Six spin-½ electrons on Haldane's sphere at 2l = 5 with V₀ repulsion, total spin 0

N = 6 spin-½ electrons share the 6 orbitals of one Landau level on a sphere, a finite shell with l = 5/2. That is the value 2l = N − 1 of the ferromagnetic ν = 1 state. With n_m the number of pairs of angular momentum 2l − m (spin triplets for odd m, singlets otherwise), and Haldane's pseudopotentials V_m as coefficients,
H = n₀.
Bound the lowest energy E with total spin S = 0.

After allowing for any numerical error, bounds are rounded outwards (lower ones down, upper ones up), and the certificate's constant down. Gaps come from the printed numbers, and the shares of the excess are rounded to sum to 100%.

The 6 numbers n_m ≥ 0 sum to 15, of which S(S + 1)/2 + 3N(N − 2)/8 = 9 are triplets. Spread evenly over the pair states they give 3.143, the mean energy of all 175 states with S = S_z = 0. The best S = 0 vector in 48 occupation states (40 ms) gives E ≤ 1.272. Gaps to the upper bound are given as shares of the 1.871 gained below that mean.

Minimizing ⟨H⟩ over mean n_m, under conditions that every state obeys, bounds E from below. The rank-k density multipole has the square G_k = 6 + 2 Σ R_k(m) n_m ≥ 0, where the 6j symbol in R_k(m) = 6(−1)^m{5/2 5/2 5−m; 5/2 5/2 k} makes it a polynomial in x = (5 − m)(6 − m)/17.5 − 1: R₁ = x, R₂ = (105 x² + 6 x − 35)/64. The spin density gives G′_k = 18 + 2 (Σ_triplet − 3 Σ_singlet) R_k n_m ≥ 0.
The G_k with k ≤ 2 leave the bound at the trivial 0.
With G₁, …, G₃ alone, the minimum 0.166 has n₀ = 1/6, n₁ = 111/14, n₂ = 17/6, n₃ = 15/14 and n₄ = 3, where R₃ ≈ 0.119, −0.452, 0.376, 0.414, −0.314 and G₁ = G₂ = G₃ = 0.
Each row gives the bound, and the multipole that its minimum violates most (relative to its constant term), both from unrounded n_m.
conditions | E ≥ | gap | worst multipole | time
G_k, k ≤ 2 | 0.000 | 68% | G₃ = −2.1 | <1 ms
G_k, k ≤ 3 | 0.166 | 59% | all ≥ 0 | <1 ms
all G_k, G′_k | 0.166 | 59% | all ≥ 0 | <1 ms

A rounded certificate for the full linear program subtracts
0.3264 G₁ + 0.2546 G₂ + 0.125 G₃ − 0.0476 (triplets − 9)
from H, leaving the constant −4.66440 and pair energies ≥ 0.32203. So E ≥ 15·0.32203 − 4.66440 ≥ 0.166. The best trial state's excess of 1.106 over that sits, by unrounded values, in G₁ (40%), G₃ (33%) and G₂ (25%), with the other 2% in smaller terms.

For cubic O, O†O + OO† has no three-body part, so it constrains the n_m too. Its positivity for O = a†a†a† (T1: 10 blocks up to 2×2, 20 ms) gives 0.831 (gap 24%). Adding O = a†a†a (T2: 15 blocks up to 6×6, 40 ms) gives 0.891 (gap 20%). In all, 0.891 ≤ E ≤ 1.272, with the lower bound from the run with T2, whose own certificate isn't printed.

The mean n_m at each optimum, and the structure factor from all the unrounded n_m (uncertified):
m | x | spread evenly | linear program | + T1, T2 | best trial
0 | 0.71 | 3.14 | 0.17 | 0.89 | 1.27
1 | 0.14 | 5.40 | 7.93 | 6.81 | 6.59
2 | −0.31 | 2.00 | 2.83 | 2.89 | 2.94
3 | −0.66 | 3.00 | 1.07 | 2.02 | 2.22
4 | −0.89 | 0.86 | 3.00 | 2.21 | 1.79
5 | −1.00 | 0.60 | 0 | 0.17 | 0.20
G_k/6 for k = 1, …, 5, linear program: 0, 0, 0, 0.67, 1.64.
+ T1, T2: 0.08, 0.18, 0.36, 0.68, 1.29.
Best trial: 0.23, 0.18, 0.48, 0.70, 1.16.

The same conditions, spin by spin:
S | E ≥ | E ≤
0 | 0.891 | 1.272
1 | 0.742 | 0.945
2 | 0.445 | 0.524
3 | 0.000 | 0.001
So the ground state has S = 3.